Order of two Bloch levels at U in an orthorhombic lattice with space group P222

A particle in the infinite continuum has H = −∇² + V, with

V = 0.3 C₁ + 0.4 C₂ + 0.3 C₃ − 0.5 C₄
C₁ = cos y
C₂ = cos x
C₃ = cos z
C₄ = sin x sin y sin z

The coordinates are the phases bᵢ·r of the cell's reciprocal basis, so ∇² = ∂x² + 0.75∂y² + 1.25∂z², with energies in units of ħ²b₁²/2m. Reciprocal vectors G = (h, j, l) have integer entries, and |G|² = h² + 0.75j² + 1.25l².

At Bloch vector k = (1/2, 0, 1/2), sector A is odd under (x, y, z) → (−x, −y, z) and (−x, y, −z). Sector B is even under (−x, −y, z), and odd under (−x, y, −z). Bound their lowest levels, E_A and E_B, and Δ = E_B − E_A.

Bounds are rounded outwards (lower ones down, upper ones up), and each term in a sum's upper bound is rounded up. Percentages, and bounds on Δ for this V, come from the printed numbers.

Term by term V ≥ −(0.3×1 + 0.4×1 + 0.3×1 + 0.5×1) = −1.5, and subdividing the cell proves V ≥ v = −1.01.

Sector A has symmetrized waves of kinetic energy 0.5625, 1.3125, 1.3125, …, of which eight are needed.

function | kinetic energy t | mean square
f₁ = sin(x/2) cos(z/2) | 0.5625 | 1/4
f₂ = cos(x/2) sin y sin(z/2) | 1.3125 | 1/8
f₃ = sin(x/2) cos y cos(z/2) | 1.3125 | 1/8
f₄ = sin(3x/2) cos(z/2) | 2.5625 | 1/4
f₅ = sin(x/2) cos(3z/2) | 3.0625 | 1/4
f₆ = cos(3x/2) sin y sin(z/2) | 3.3125 | 1/8
f₇ = cos(x/2) sin y sin(3z/2) | 3.8125 | 1/8
f₈ = cos(3x/2) sin y sin(3z/2) | 5.8125 | 1/8

C₁f₁ = f₃
C₂f₁ = −(1/2) f₁ + (1/2) f₄
C₃f₁ = (1/2) f₁ + (1/2) f₅
C₄f₁ = (1/4) f₂ − (1/4) f₆ + (1/4) f₇ − (1/4) f₈
Vf₁ = −0.05 f₁ − 0.125 f₂ + 0.3 f₃ + 0.2 f₄ + 0.15 f₅ + 0.125 f₆ − 0.125 f₇ + 0.125 f₈

So f₁ has energy θ = 0.5625 − 0.05 = 0.5125, and squared couplings (after normalization) w₂ = 0.125²/2 = 0.0078125, w₃ = 0.3²/2 = 0.045, w₄ = 0.2² = 0.04, w₅ = 0.15² = 0.0225, w₆ = 0.125²/2 = 0.0078125, w₇ = 0.125²/2 = 0.0078125 and w₈ = 0.125²/2 = 0.0078125. W = V − v is nonnegative with mean 0.96 in f₁, so Cauchy–Schwarz gives W ≥ |Wf₁⟩⟨Wf₁|/⟨f₁, Wf₁⟩ (Aronszajn). This rank-one term lifts the lowest level of −∇² + v from −0.4475 to at least E, for any E between that and the next level, 0.3025, at which Σ w/(t + v − E) ≤ 0.96²/(E + 0.4475) − 0.96. At E = 0.18 the left side is 0.0528125/0.1225 + 0.04/1.3725 + 0.0225/1.8725 + 0.0078125/2.1225 + 0.0078125/2.6225 + 0.0078125/4.6225 ≤ 0.432 + 0.030 + 0.013 + 0.004 + 0.003 + 0.002 = 0.484 and the right is at least 0.508, so E_A ≥ 0.18. V averages −0.05 in f₃, so f₁ + u f₃ has energy (0.5125 + 0.3 u + 0.63125 u²)/(1 + 0.5 u²), and u = −0.37 gives E_A ≤ 0.46.

Sector B starts at t = 0.5625, 1.3125, 1.3125, …, of which eight are needed.

function | t | mean square
g₁ = cos(x/2) sin(z/2) | 0.5625 | 1/4
g₂ = sin(x/2) sin y cos(z/2) | 1.3125 | 1/8
g₃ = cos(x/2) cos y sin(z/2) | 1.3125 | 1/8
g₄ = cos(3x/2) sin(z/2) | 2.5625 | 1/4
g₅ = cos(x/2) sin(3z/2) | 3.0625 | 1/4
g₆ = sin(3x/2) sin y cos(z/2) | 3.3125 | 1/8
g₇ = sin(x/2) sin y cos(3z/2) | 3.8125 | 1/8
g₈ = sin(3x/2) sin y cos(3z/2) | 5.8125 | 1/8

C₁g₁ = g₃
C₂g₁ = (1/2) g₁ + (1/2) g₄
C₃g₁ = −(1/2) g₁ + (1/2) g₅
C₄g₁ = (1/4) g₂ + (1/4) g₆ − (1/4) g₇ − (1/4) g₈
Vg₁ = 0.05 g₁ − 0.125 g₂ + 0.3 g₃ + 0.2 g₄ + 0.15 g₅ − 0.125 g₆ + 0.125 g₇ + 0.125 g₈

Here θ = 0.5625 + 0.05 = 0.6125, and w₂ = 0.125²/2 = 0.0078125, w₃ = 0.3²/2 = 0.045, w₄ = 0.2² = 0.04, w₅ = 0.15² = 0.0225, w₆ = 0.125²/2 = 0.0078125, w₇ = 0.125²/2 = 0.0078125 and w₈ = 0.125²/2 = 0.0078125. Now W has mean 1.06, and E = 0.21 lies between −0.4475 and 0.3025. The sum is 0.0528125/0.0925 + 0.04/1.3425 + 0.0225/1.8425 + 0.0078125/2.0925 + 0.0078125/2.5925 + 0.0078125/4.5925 ≤ 0.571 + 0.030 + 0.013 + 0.004 + 0.004 + 0.002 = 0.624, against 1.06²/0.6575 − 1.06 ≥ 0.648, so E_B ≥ 0.21. V averages 0.05 in g₃, so g₁ + u g₃ has energy (0.6125 + 0.3 u + 0.68125 u²)/(1 + 0.5 u²), and u = −0.37 gives E_B ≤ 0.56.

So far −0.25 ≤ Δ ≤ 0.38, which leaves the order open. Now let P project on a sector's n functions of least kinetic energy, listed above or not. Ritz's upper bound ignores the rest. Schur's lower bound keeps the couplings to them, but lowers V to −1.01 among them. Aronszajn's lowers W = V + 1.01 ≥ 0 to WP(PWP)⁻¹PW, and also bounds the second level, which Temple's inequality needs.

sector | n | Ritz (upper) | Schur | Aronszajn | Temple | (upper − best lower)/splitting | time
A | 1 | 0.52 | 0.13 | 0.18 | no bound | 362% | 4 ms
A | 3 | 0.449 | 0.392 | 0.396 | 0.337 | 56% | 3 ms
A | 7 | 0.4184 | 0.4130 | 0.4131 | 0.3988 | 5.6% | 4 ms
A | 16 | 0.41452 | 0.41429 | 0.41429 | 0.41295 | 0.24% | 5 ms
A | 37 | 0.414333 | 0.414322 | 0.414322 | 0.414215 | 0.012% | 8 ms
A | 83 | 0.41432294 | 0.41432292 | 0.41432292 | 0.41432278 | 2.1×10⁻⁵% | 19 ms
B | 1 | 0.62 | 0.16 | 0.21 | no bound | 436% | 6 ms
B | 3 | 0.547 | 0.485 | 0.488 | 0.408 | 63% | 5 ms
B | 7 | 0.5152 | 0.5055 | 0.5058 | 0.4771 | 10% | 5 ms
B | 16 | 0.50860 | 0.50821 | 0.50822 | 0.50567 | 0.40% | 6 ms
B | 37 | 0.5082811 | 0.5082727 | 0.5082727 | 0.5081670 | 0.0089% | 9 ms
B | 83 | 0.50827349 | 0.50827347 | 0.50827347 | 0.50827330 | 2.1×10⁻⁵% | 20 ms

Hence 0.09395053 ≤ Δ ≤ 0.09395057, and A is lower. Among all the levels at this k (uncertified), E_A is band 2 and E_B is band 3.

First-order perturbation theory gives Δ = 0.1. Second order gives 0.5125 − 0.0528125/0.75 − 0.04/2 − 0.0225/2.5 − 0.0078125/2.75 − 0.0078125/3.25 − 0.0078125/5.25 ≈ 0.40635 for A, which is provably too low, by about 8.5% of |Δ|. For B it gives 0.6125 − 0.0528125/0.75 − 0.04/2 − 0.0225/2.5 − 0.0078125/2.75 − 0.0078125/3.25 − 0.0078125/5.25 ≈ 0.50635, which is provably too low, by about 2.0% of |Δ|.

By Hellmann–Feynman, ⟨C⟩ is a level's slope in that term's amplitude. The means in the converged states are uncertified, and the last column is proved.

term | mean in f₁ | in state A | in g₁ | in state B | Δ without the term
C₁ | 0 | −0.35 | 0 | −0.34 | [0.0934, 0.0935]
C₂ | −1/2 | −0.57 | 1/2 | 0.37 | [−0.290, −0.289]
C₃ | 1/2 | 0.42 | −1/2 | −0.54 | [0.381, 0.382]
C₄ | 0 | 0.06 | 0 | 0.07 | [0.0971, 0.0972]

Removing C₂ reverses the order.